Proving Temple's hypothesis for ¹A′, ³A′ and ³A″ in He₂H³⁺ (isosceles triangle with apex angle 150°, R = 1.25 bohr)

Two electrons move in the continuum around fixed nuclei: He(1) and H are each a distance R from He(2), at an angle of 150°, where R = 1.25. In atomic units Ĥ = h₁ + h₂ + 1/r₁₂, with h = −∇²/2 − 2/r_He(1) − 2/r_He(2) − 1/r_H. Energies omit the nuclear repulsion, 2/1.25 + 4/1.25 + 2/2.415 ≈ 5.628. The point group is Cs, with He(1) at (0.97, 0, 0), He(2) at (−0.27, −0.16, 0) and H at (−1.42, 0.32, 0). In each of the sectors ¹A′ (totally symmetric), ³A′ and ³A″ (transforming like z), the levels are E₀ ≤ E₁ ≤ …, with each multiplet counted once. How much repulsion must a bound on E₁ keep for Temple's inequality to bound E₀?

Bounds are rounded outwards (lower ones and ρ down, upper ones up). Gaps and widths come from the printed numbers, and the gaps are rounded up.

For a normalized ψ of K symmetrized correlated Gaussians, λ = ⟨Ĥ⟩ is an upper bound and r = (Ĥ − λ)ψ is the residual. If λ < ρ ≤ E₁, then (Ĥ − E₀)(Ĥ − ρ) ≥ 0, which gives Temple's E₀ ≥ λ − ‖r‖²/(ρ − λ). Even with half its kinetic energy, h is certified to stay above −6.8. So with T the electrons' kinetic energy and any s > 0, Ĥ + c ≥ (T + s)/2 for c = 13.6 + s/2. Dividing the product by Ĥ + c discounts the residual's short wavelengths, and gives the weighted bound E₀ ≥ λ − μ(ρ + c)/(ρ − λ) for a certified μ ≥ 2⟨r|(T + s)⁻¹|r⟩. Both norms are rounded up far enough to cover the rounding of λ.

The states of h below −0.59 are counted by the eigenvalues above 1 of its Birman–Schwinger kernel. Expanding that in 1950 Sturmians, with a bound on the rest, shows that eigenvalue number 31 is at most 0.968, so there are only 30: 20×a′ + 10×a″. Gaussian orbitals |i⟩ approximate those, and 5×a′ + 2×a″ more, marked °, allow for correlation. Bounds on their residuals prove h ≥ Σ eᵢ|i⟩⟨i| − 0.59(1 − P), where P projects on all 37. These are the main ones used below, with their radius about the centre of charge, their mean inverse distance from each kind of centre (which shows where they sit) and their e:

orbital | √⟨r²⟩ | ⟨1/r_He(1)⟩ | ⟨1/r_He(2)⟩ | ⟨1/r_H⟩ | e
1a′ | 0.885 | 1.28 | 1.74 | 0.66 | −4.596
2a′ | 1.21 | 1.61 | 1.21 | 0.69 | −3.427
3a′ | 1.66 | 0.61 | 0.88 | 0.97 | −2.263
1a″ | 1.62 | 0.69 | 0.78 | 0.53 | −2.126
4a′ | 1.8 | 0.63 | 0.80 | 0.74 | −2.007
5a′ | 2.2 | 0.65 | 0.54 | 0.52 | −1.609
2a″ | 2.3 | 0.53 | 0.52 | 0.51 | −1.376
7a′ | 2.8 | 0.56 | 0.50 | 0.38 | −1.355
3a″ | 2.7 | 0.43 | 0.46 | 0.39 | −1.197
9a′ | 3.4 | 0.36 | 0.43 | 0.38 | −1.105
4a″ | 3.4 | 0.37 | 0.41 | 0.33 | −1.083
7a″ | 4.6 | 0.30 | 0.29 | 0.28 | −0.768
21a′° | 2.6 | 1.56 | 0.78 | 0.70 | −0.366
22a′° | 2.5 | 0.95 | 1.01 | 0.72 | −0.316

Without repulsion a configuration has its bare energy, the sum of its e. A state with an electron outside P is only known to lie above −4.596 − 0.59 = −5.186, a ceiling on every bound from these orbitals. Bazley's projection restores part of the repulsion: by Cauchy–Schwarz, 1/r₁₂ is at least the operator that is (Q r₁₂ Q)⁻¹ on a set Q of configurations and 0 elsewhere, so that replacement lowers every level. A bound is set either by an eigenvalue of the matrix inside Q or by something left outside. Q starts from the lowest two configurations. Each later step adds the lowest one outside if that holds the bound down, and otherwise the one that gains most at that step. The first few give a certificate: with their bare energies D on a diagonal and a rounded matrix M ≥ Q r₁₂ Q, completing squares in D + M⁻¹ − x leaves as many negative ones as there are eigenvalues below x. That is done with the exact M⁻¹ and shown rounded, without terms under 0.0005, and rounding M and x can leave it a little below the table's row for the same configurations. The conclusions use each table's last row, and not these short certificates. Each table also shows how far below λ the two bounds on E₀ fall with that ρ, rounded up.

¹A′ has 25·26/2 (a′⊗a′) + 12·13/2 (a″⊗a″) = 403 configurations. With K = 256 (49 s), λ = −8.1083968, ‖r‖² = 0.131, s = 2, c = 14.6 and μ = 7.81×10⁻⁶.

added to Q | its bare energy | ρ set by | ρ | ρ − λ | Temple gap | weighted gap
nothing |  | 1a′ 2a′ | −8.023 | 0.0853968 | 1.54 | 0.0006016
(1a′)² | −4.596 − 4.596 = −9.192 | 1a′ 2a′ | −8.023 | 0.0853968 | 1.54 | 0.0006016
1a′ 2a′ | −4.596 − 3.427 = −8.023 | Q's matrix | −7.067 | 1.0413968 | 0.126 | 0.0000565
1a′ 7a′ | −4.596 − 1.355 = −5.951 | Q's matrix | −7.051 | 1.0573968 | 0.124 | 0.0000558
2a′ 5a′ | −3.427 − 1.609 = −5.036 | Q's matrix | −7.041 | 1.0673968 | 0.123 | 0.0000554
2a′ 21a′° | −3.427 − 0.366 = −3.793 | Q's matrix | −7.035 | 1.0733968 | 0.123 | 0.0000551
1a′ 22a′° | −4.596 − 0.316 = −4.912 | Q's matrix | −7.029 | 1.0793968 | 0.122 | 0.0000548
all 403 |  | Q's matrix | −6.951 | 1.1573968 | 0.114 | 0.0000517

Dropping the repulsion already gives ρ > λ. For the first three, with x = −7.053:

rows of M | rows of M⁻¹, to four decimals | diagonal of D + M⁻¹ − x
1.118  −0.056  0.027 | 0.8969  0.0466  −0.0047 | −1.2421
−0.056  1.052  −0.251 | 0.0466  0.9750  0.0918 | 0.0050
0.027  −0.251  2.651 | −0.0047  0.0918  0.3860 | 1.4880

The quadratic form is about 1.488(v₃ − 0.003v₁ + 0.062v₂)² − 1.242(v₁ − 0.038v₂)² + 0.0011v₂². Outside Q nothing is below 1a′ 3a′ at −6.859, so E₁ ≥ −7.053, against the table's −7.051.

³A′ has 25·24/2 (a′⊗a′) + 12·11/2 (a″⊗a″) = 366 configurations. With K = 256 (44 s), λ = −7.3302810, ‖r‖² = 0.120, s = 2, c = 14.6 and μ = 7.78×10⁻⁶.

added to Q | its bare energy | ρ set by | ρ | ρ − λ | Temple gap | weighted gap
nothing |  | 1a′ 3a′ | −6.859 | 0.4712810 | 0.255 | 0.0001278
1a′ 2a′ | −4.596 − 3.427 = −8.023 | 1a′ 3a′ | −6.859 | 0.4712810 | 0.255 | 0.0001278
1a′ 3a′ | −4.596 − 2.263 = −6.859 | 1a′ 4a′ | −6.603 | 0.7272810 | 0.165 | 0.0000856
1a′ 4a′ | −4.596 − 2.007 = −6.603 | Q's matrix | −6.320 | 1.0102810 | 0.119 | 0.0000638
1a′ 9a′ | −4.596 − 1.105 = −5.701 | Q's matrix | −6.312 | 1.0182810 | 0.118 | 0.0000634
3a′ 4a′ | −2.263 − 2.007 = −4.270 | Q's matrix | −6.309 | 1.0212810 | 0.118 | 0.0000632
2a′ 3a′ | −3.427 − 2.263 = −5.690 | Q's matrix | −6.307 | 1.0232810 | 0.118 | 0.0000631
all 366 |  | Q's matrix | −6.274 | 1.0562810 | 0.114 | 0.0000614

Dropping the repulsion already gives ρ > λ. For the first three, with x = −6.321:

rows of M | rows of M⁻¹, to four decimals | diagonal of D + M⁻¹ − x
1.621  −0.094  0.087 | 0.6200  0.0299  −0.0262 | −1.0820
−0.094  1.858  −0.101 | 0.0299  0.5412  0.0267 | 0.0032
0.087  −0.101  1.946 | −0.0262  0.0267  0.5164 | 0.2344

The quadratic form is about −1.082(v₁ − 0.028v₂ + 0.024v₃)² + 0.235(v₃ + 0.111v₂)² + 0.0011v₂². Outside Q nothing is below 1a′ 5a′ at −6.205, so E₁ ≥ −6.321, against the table's −6.320.

³A″ has 25·12 (a′⊗a″) = 300 configurations. With K = 256 (63 s), λ = −6.100042, ‖r‖² = 0.0918, s = 5, c = 16.1 and μ = 3.25×10⁻⁵.

added to Q | its bare energy | ρ set by | ρ | ρ − λ | Temple gap | weighted gap
nothing |  | 1a′ 2a″ | −5.972 | 0.128042 | 0.717 | 0.002571
1a′ 1a″ | −4.596 − 2.126 = −6.722 | 1a′ 2a″ | −5.972 | 0.128042 | 0.717 | 0.002571
1a′ 2a″ | −4.596 − 1.376 = −5.972 | 1a′ 3a″ | −5.793 | 0.307042 | 0.299 | 0.001091
1a′ 3a″ | −4.596 − 1.197 = −5.793 | 1a′ 4a″ | −5.679 | 0.421042 | 0.219 | 0.000805
1a′ 4a″ | −4.596 − 1.083 = −5.679 | 2a′ 1a″ | −5.553 | 0.547042 | 0.168 | 0.000627
2a′ 1a″ | −3.427 − 2.126 = −5.553 | Q's matrix | −5.546 | 0.554042 | 0.166 | 0.000620
1a′ 7a″ | −4.596 − 0.768 = −5.364 | Q's matrix | −5.539 | 0.561042 | 0.164 | 0.000612
all 300 |  | Q's matrix | −5.523 | 0.577042 | 0.160 | 0.000596

Dropping the repulsion already gives ρ > λ. For the first three, with x = −5.547:

rows of M | rows of M⁻¹, to four decimals | diagonal of D + M⁻¹ − x
1.795  −0.047  −0.053 | 0.5577  0.0111  0.0111 | −0.6173
−0.047  2.348  0.020 | 0.0111  0.4261  −0.0030 | 0.0011
−0.053  0.020  2.633 | 0.0111  −0.0030  0.3800 | 0.1340

The quadratic form is about −0.617(v₁ − 0.018v₂ − 0.018v₃)² + 0.134(v₃ − 0.021v₂)² + 0.0013v₂². Outside Q nothing is below 1a′ 4a″ at −5.679, so E₁ ≥ −5.679.

Below, E₀ is enclosed by λ and the smallest gap. Separate Ritz calculations bound E₁ from above. The width of E₀'s enclosure is given relative to the ionization energy (the ion's ground energy, from a separate trial function, less this level's upper bound: −4.592 + 8.108 = 3.516 for ¹A′, −4.592 + 7.330 = 2.738 for ³A′, −4.592 + 6.100 = 1.508 for ³A″).

sector | leading configurations of E₀ → E₁ (uncertified) | E₀ | width | E₁ | E₁ − E₀
¹A′ | (1a′)² (96%) → 1a′ 2a′ (92%) | [−8.1084485, −8.1083968] | 0.0015% | [−6.951, −6.852] | [1.157, 1.257]
³A′ | 1a′ 2a′ (99%) → 1a′ 3a′ (96%) | [−7.3303424, −7.3302810] | 0.0022% | [−6.274, −6.253] | [1.056, 1.078]
³A″ | 1a′ 1a″ (97%) → 1a′ 2a″ (93%) | [−6.100638, −6.100042] | 0.040% | [−5.523, −5.503] | [0.577, 0.598]

The second Ritz value of ψ's Gaussians, −6.214 in ³A′ and −5.489 in ³A″, is above E₁ and would be a false ρ. The lowest triplet is ³A′, as the same methods give ³A″ ≥ −6.100638.